Three-index inequalities that P, Q and G leave violated: methylmagnesium chloride with its C–Mg bond stretched to 2.45 Å, in the valence orbitals of 6-31G

Methylmagnesium chloride (CH₃ClMg, SMILES C[Mg]Cl), with its C–Mg bond stretched from 2.09 to 2.45 Å. Its nuclei are fixed at these points, in Å:
C −0.471 2.539 0
Mg 0.631 0.351 0
Cl −0.162 −1.648 0
H4 −1.103 2.594 −0.884
H5 −1.103 2.594 0.884
H6 0.212 3.381 0
We keep 16 electrons in 15 localized RHF/6-31G valence orbitals, freeze 22 core electrons and leave out everything beyond the span of the intrinsic atomic orbitals (built on a minimal ANO-RCC basis, with the valence p shell on Mg). Filled in Hartree–Fock: 1 = σ(C–Mg), 2 = σ(C–H4), 3 = σ(C–H5), 4 = σ(C–H6), 5 = σ(Mg–Cl), 6 = sp(Cl), 7 = pz(Cl), 8 = p(Cl). Empty: 9 = σ*(C–Mg), 10 = σ*(C–H4), 11 = σ*(C–H5), 12 = σ*(C–H6), 13 = p(Mg), 14 = pz(Mg), 15 = σ*(Mg–Cl).

H is the Hamiltonian in these orbitals, defined by its integrals rounded to doubles, and E₀ is its lowest singlet energy, in this finite basis and not the continuum. Energies are in millihartree, measured from the Hartree–Fock energy, rounded to −698.69897 hartree. Hartree–Fock means the solution that our iterations reach, which need not be the lowest. Bounds are proved, rounding errors included, and other numbers are only computed. The bounds are rounded outwards, and the windows between them come from the printed numbers. A solve can stop short of its optimum, usually by under 0.1 millihartree, so two solves of the same program can differ slightly.

A lower bound L comes from a semidefinite program that writes H − L as a sum of squares, plus terms that vanish at this electron number and spin. The P, Q and G conditions supply the squares O†O in which O is a sum of terms a_p a_q (P), of terms a†_p a†_q (Q), or of terms a†_p a_q and a constant (G). The T2′ condition supplies (C + u)†(C + u) + (C + v)(C + v)†, whose three-body parts cancel. Here C is a sum of cubic terms a†_p a_q a_r, and u and v are sums of single annihilators. The T1 condition supplies C†C + CC† with C a sum of terms a_p a_q a_r. For a singlet, T1 and T2′ each split by the spin of C, into a doublet and a quartet part. The quartet part of T2′ has no u or v, so it is plain T2. The dual program minimizes the energy over one- and two-electron density matrices that give the vanishing terms a zero mean and no allowed square a negative one. No real state need have these relaxed density matrices. A square's mean is a quadratic form in its coefficients, so each condition says that this form's matrix has no negative eigenvalue. To write it, we normal-order the terms with respect to Hartree–Fock, and count distinct products of spin-orbital operators as orthonormal.

An upper bound comes from a trial state, for which we try two or more choices of orbitals and starting point, suggested by a rough solve with the whole T2′ doublet, and keep the most promising. Apart from the bound, we compute the state's second-order perturbation correction, from a random sample of its terms if there are too many to sum.

A selected-CI trial state of about 400,000 determinants in natural orbitals gives E₀ ≤ −95.5, and second-order perturbation theory would lower its energy by less than 0.01. P, Q and G give E₀ ≥ −121.7, so the window between the bounds is 26.2 wide.

We show by hand that no state has the relaxed density matrices of P, Q and G. Any C that is cubic in creators and annihilators has {C†, C} = C†C + CC† ≥ 0, and this anticommutator is at most a two-electron operator. To find short C that violate it, we take the terms that weigh most in the lowest eigenvectors of the T1 and T2 matrices, up to 900 for each spin and symmetry, and run a beam search over sums of up to four of them. Here are a few, picked for both violation and variety, with their coefficients rounded to integers. Spin orbitals are written as an orbital's number and a spin, n is a†a, and means are in thousandths. Everything is real, so ⟨{B†, A}⟩ = ⟨{A†, B}⟩.

Inequality 1 is of type T1, on 1 = σ(C–Mg), 2 = σ(C–H4) and 10 = σ*(C–H4).
Let C = a10↑ a2↑ a1↑.
{C†, C} = 1 − n1↑ − n2↑ − n10↑ + n1↑ n2↑ + n1↑ n10↑ + n2↑ n10↑
operator | trial state | relaxed
n1↑ | 959.89 | 950.24
n2↑ | 988.09 | 984.62
n10↑ | 11.26 | 14.44
n1↑ n2↑ | 948.74 | 941.69
n1↑ n10↑ | 10.09 | 6.42
n2↑ n10↑ | 1.31 | 0.30
At the relaxed density matrices:
⟨{C†, C}⟩ = 1000 − 950.24 − 984.62 − 14.44 + 941.69 + 6.42 + 0.30 = −0.89
That is negative, where the trial state gives 0.90. Imposing T1 on this triple of orbitals, with every choice of spins, raises the lower bound by 0.02.

Inequality 2 is of type T1, on 1 = σ(C–Mg), 4 = σ(C–H6) and 12 = σ*(C–H6).
Let A = a4↑ a1↑ a12↓ and B = a12↑ a4↑ a1↓.
{A†, A} = 1 − n1↑ − n4↑ − n12↓ + n1↑ n4↑ + n1↑ n12↓ + n4↑ n12↓
{B†, B} = 1 − n4↑ − n12↑ − n1↓ + n4↑ n12↑ + n1↓ n4↑ + n1↓ n12↑
{A†, B} = −a†1↑ a†12↓ a1↓ a12↑
operator | trial state | relaxed
n1↑ | 959.89 | 950.24
n4↑ | 988.40 | 984.86
n12↓ | 11.28 | 14.50
n1↑ n4↑ | 949.02 | 941.84
n1↑ n12↓ | 9.73 | 6.00
n4↑ n12↓ | 2.45 | 1.13
a†1↑ a†12↓ a1↓ a12↑ | −0.37 | −0.75
n12↑ | 11.28 | 14.50
n1↓ | 959.89 | 950.24
n4↑ n12↑ | 1.31 | 0.29
n1↓ n4↑ | 950.18 | 942.86
n1↓ n12↑ | 9.73 | 6.00
At the relaxed density matrices:
⟨{A†, A}⟩ = 1000 − 950.24 − 984.86 − 14.50 + 941.84 + 6.00 + 1.13 = −0.63
⟨{B†, B}⟩ = 1000 − 984.86 − 14.50 − 950.24 + 0.29 + 942.86 + 6.00 = −0.45
⟨{A†, B}⟩ = 0.75
Take C = A − B. Then ⟨{C†, C}⟩ = −0.63 − 0.45 − 2·0.75 = −2.58.
That is negative, where the trial state gives 2.54. Imposing T1 on these triples of orbitals, with every choice of spins, raises the lower bound by 0.01.

Inequality 3 is of type T2, on 3 = σ(C–H5), 9 = σ*(C–Mg) and 11 = σ*(C–H5).
Let A = a†9↑ a11↑ a3↑ and B = a†9↓ a3↓ a11↑.
{A†, A} = n9↑ − n3↑ n9↑ + n3↑ n11↑ − n9↑ n11↑
{B†, B} = n9↓ + n3↓ n11↑ − n9↓ n11↑ − n3↓ n9↓
{A†, B} = −a†3↑ a†9↓ a3↓ a9↑
operator | trial state | relaxed
n9↑ | 35.97 | 42.63
n3↑ n9↑ | 34.68 | 36.73
n3↑ n11↑ | 1.31 | 0.30
n9↑ n11↑ | 0.58 | 6.59
a†3↑ a†9↓ a3↓ a9↑ | −0.42 | −0.90
n9↓ | 35.97 | 42.63
n3↓ n11↑ | 2.40 | 1.13
n9↓ n11↑ | 1.54 | 7.39
n3↓ n9↓ | 34.68 | 36.73
At the relaxed density matrices:
⟨{A†, A}⟩ = 42.63 − 36.73 + 0.30 − 6.59 = −0.39
⟨{B†, B}⟩ = 42.63 + 1.13 − 7.39 − 36.73 = −0.36
⟨{A†, B}⟩ = 0.90
Take C = A − B. Then ⟨{C†, C}⟩ = −0.39 − 0.36 − 2·0.90 = −2.55.
That is negative, where the trial state gives 3.33. Imposing T2′ on these triples of orbitals, with every choice of spins and any u and v, raises the lower bound by 0.02.

Inequality 4 is of type T2, on 1 = σ(C–Mg), 2 = σ(C–H4), 4 = σ(C–H6), 10 = σ*(C–H4), 11 = σ*(C–H5) and 12 = σ*(C–H6).
Let A = a†11↓ a12↑ a4↑, B = a†11↓ a10↑ a2↑ and D = a†1↓ a12↑ a10↑.
{A†, A} = n11↓ + n4↑ n12↑ − n4↑ n11↓ − n11↓ n12↑
{B†, B} = n11↓ + n2↑ n10↑ − n2↑ n11↓ − n10↑ n11↓
{D†, D} = n1↓ + n10↑ n12↑ − n1↓ n10↑ − n1↓ n12↑
{A†, B} = a†4↑ a†12↑ a10↑ a2↑
{A†, D} = −a†4↑ a†1↓ a11↓ a10↑
{B†, D} = a†2↑ a†1↓ a11↓ a12↑
operator | trial state | relaxed
n11↓ | 11.26 | 14.44
n4↑ n12↑ | 1.31 | 0.29
n4↑ n11↓ | 10.59 | 8.11
n11↓ n12↑ | 0.69 | 6.39
a†4↑ a†12↑ a10↑ a2↑ | −0.25 | −0.09
a†4↑ a†1↓ a11↓ a10↑ | 5.73 | 32.31
n2↑ n10↑ | 1.31 | 0.30
n2↑ n11↓ | 10.58 | 7.97
n10↑ n11↓ | 0.69 | 6.54
a†2↑ a†1↓ a11↓ a12↑ | 5.72 | 31.96
n1↓ | 959.89 | 950.24
n10↑ n12↑ | 0.18 | 6.01
n1↓ n10↑ | 9.76 | 5.78
n1↓ n12↑ | 9.73 | 6.00
At the relaxed density matrices:
⟨{A†, A}⟩ = 14.44 + 0.29 − 8.11 − 6.39 = 0.23
⟨{B†, B}⟩ = 14.44 + 0.30 − 7.97 − 6.54 = 0.23
⟨{D†, D}⟩ = 950.24 + 6.01 − 5.78 − 6.00 = 944.47
⟨{A†, B}⟩ = −0.09
⟨{A†, D}⟩ = −32.31
⟨{B†, D}⟩ = 31.96
Take C = 15A − 15B + D. Then ⟨{C†, C}⟩ = 225·0.23 + 225·0.23 + 944.47 + 450·0.09 − 30·32.31 − 30·31.96 = −839.63.
That is negative, where the trial state gives 1292.33. Imposing T2′ on these triples of orbitals, with every choice of spins and any u and v, raises the lower bound by 0.20.

Inequality 5 is of type T1, on 1 = σ(C–Mg), 2 = σ(C–H4), 3 = σ(C–H5), 10 = σ*(C–H4), 11 = σ*(C–H5) and 12 = σ*(C–H6).
Let A = a10↑ a2↑ a1↓, B = a11↑ a3↑ a1↓ and D = a11↑ a10↑ a12↓.
{A†, A} = 1 − n2↑ − n10↑ − n1↓ + n2↑ n10↑ + n1↓ n2↑ + n1↓ n10↑
{B†, B} = 1 − n3↑ − n11↑ − n1↓ + n3↑ n11↑ + n1↓ n3↑ + n1↓ n11↑
{D†, D} = 1 − n10↑ − n11↑ − n12↓ + n10↑ n11↑ + n10↑ n12↓ + n11↑ n12↓
{A†, B} = a†2↑ a†10↑ a11↑ a3↑
{A†, D} = −a†2↑ a†1↓ a12↓ a11↑
{B†, D} = a†3↑ a†1↓ a12↓ a10↑
operator | trial state | relaxed
n2↑ | 988.09 | 984.62
n10↑ | 11.26 | 14.44
n1↓ | 959.89 | 950.24
n2↑ n10↑ | 1.31 | 0.30
n1↓ n2↑ | 949.99 | 942.94
n1↓ n10↑ | 9.76 | 5.78
a†2↑ a†10↑ a11↑ a3↑ | −0.25 | −0.08
a†2↑ a†1↓ a12↓ a11↑ | 5.69 | 31.88
n3↑ | 988.09 | 984.62
n11↑ | 11.26 | 14.44
n3↑ n11↑ | 1.31 | 0.30
n1↓ n3↑ | 949.99 | 942.94
n1↓ n11↑ | 9.76 | 5.78
a†3↑ a†1↓ a12↓ a10↑ | 5.69 | 31.88
n12↓ | 11.28 | 14.50
n10↑ n11↑ | 0.18 | 6.17
n10↑ n12↓ | 0.69 | 6.39
n11↑ n12↓ | 0.69 | 6.39
At the relaxed density matrices:
⟨{A†, A}⟩ = 1000 − 984.62 − 14.44 − 950.24 + 0.30 + 942.94 + 5.78 = −0.28
⟨{B†, B}⟩ = 1000 − 984.62 − 14.44 − 950.24 + 0.30 + 942.94 + 5.78 = −0.28
⟨{D†, D}⟩ = 1000 − 14.44 − 14.44 − 14.50 + 6.17 + 6.39 + 6.39 = 975.57
⟨{A†, B}⟩ = −0.08
⟨{A†, D}⟩ = −31.88
⟨{B†, D}⟩ = 31.88
Take C = 15A − 15B + D. Then ⟨{C†, C}⟩ = −225·0.28 − 225·0.28 + 975.57 + 450·0.08 − 30·31.88 − 30·31.88 = −1027.23.
That is negative, where the trial state gives 1557.86. Imposing T1 on these triples of orbitals, with every choice of spins, raises the lower bound by 0.39.

Inequality 6 is of type T2, on 1 = σ(C–Mg), 2 = σ(C–H4), 3 = σ(C–H5), 10 = σ*(C–H4), 11 = σ*(C–H5) and 12 = σ*(C–H6).
Let A = a†12↓ a11↑ a3↑, B = a†12↓ a10↑ a2↑ and D = a†1↓ a11↑ a10↑.
{A†, A} = n12↓ + n3↑ n11↑ − n3↑ n12↓ − n11↑ n12↓
{B†, B} = n12↓ + n2↑ n10↑ − n2↑ n12↓ − n10↑ n12↓
{D†, D} = n1↓ + n10↑ n11↑ − n1↓ n10↑ − n1↓ n11↑
{A†, B} = a†3↑ a†11↑ a10↑ a2↑
{A†, D} = −a†3↑ a†1↓ a12↓ a10↑
{B†, D} = a†2↑ a†1↓ a12↓ a11↑
operator | trial state | relaxed
n12↓ | 11.28 | 14.50
n3↑ n11↑ | 1.31 | 0.30
n3↑ n12↓ | 10.62 | 8.19
n11↑ n12↓ | 0.69 | 6.39
a†3↑ a†11↑ a10↑ a2↑ | −0.25 | −0.08
a†3↑ a†1↓ a12↓ a10↑ | 5.69 | 31.88
n2↑ n10↑ | 1.31 | 0.30
n2↑ n12↓ | 10.62 | 8.19
n10↑ n12↓ | 0.69 | 6.39
a†2↑ a†1↓ a12↓ a11↑ | 5.69 | 31.88
n1↓ | 959.89 | 950.24
n10↑ n11↑ | 0.18 | 6.17
n1↓ n10↑ | 9.76 | 5.78
n1↓ n11↑ | 9.76 | 5.78
At the relaxed density matrices:
⟨{A†, A}⟩ = 14.50 + 0.30 − 8.19 − 6.39 = 0.22
⟨{B†, B}⟩ = 14.50 + 0.30 − 8.19 − 6.39 = 0.22
⟨{D†, D}⟩ = 950.24 + 6.17 − 5.78 − 5.78 = 944.85
⟨{A†, B}⟩ = −0.08
⟨{A†, D}⟩ = −31.88
⟨{B†, D}⟩ = 31.88
Take C = 15A − 15B + D. Then ⟨{C†, C}⟩ = 225·0.22 + 225·0.22 + 944.85 + 450·0.08 − 30·31.88 − 30·31.88 = −832.95.
That is negative, where the trial state gives 1287.65. Imposing T2′ on these triples of orbitals, with every choice of spins and any u and v, raises the lower bound by 0.20.

Now we try longer operators. For each condition below we find the lowest eigenvector of its whole matrix at the relaxed density matrices of P, Q and G. We rank its cubic terms by their squared coefficient times their diagonal element's height above that eigenvalue. We take the highest, with every choice of spins on the same orbitals, and impose the condition on those alone, with any u and v for T2′. The eigenvalues are those of that smaller matrix, in thousandths. A negative eigenvalue is a violation, and any above −0.05 is shown as 0.

T2′ doublet:
cubic terms | lowest eigenvalue | fifth | E₀ ≥ | gain
18 | −2.4 | 0 | −121.6 | 0.1
53 | −12.5 | −1.4 | −118.8 | 2.9
144 | −20.4 | −5.6 | −114.7 | 7.0
419 | −24.9 | −10.4 | −107.3 | 14.4
1365 | −26.6 | −18.9 | −99.3 | 22.4
3375 (all) | −26.8 | −20.9 | −96.2 | 25.5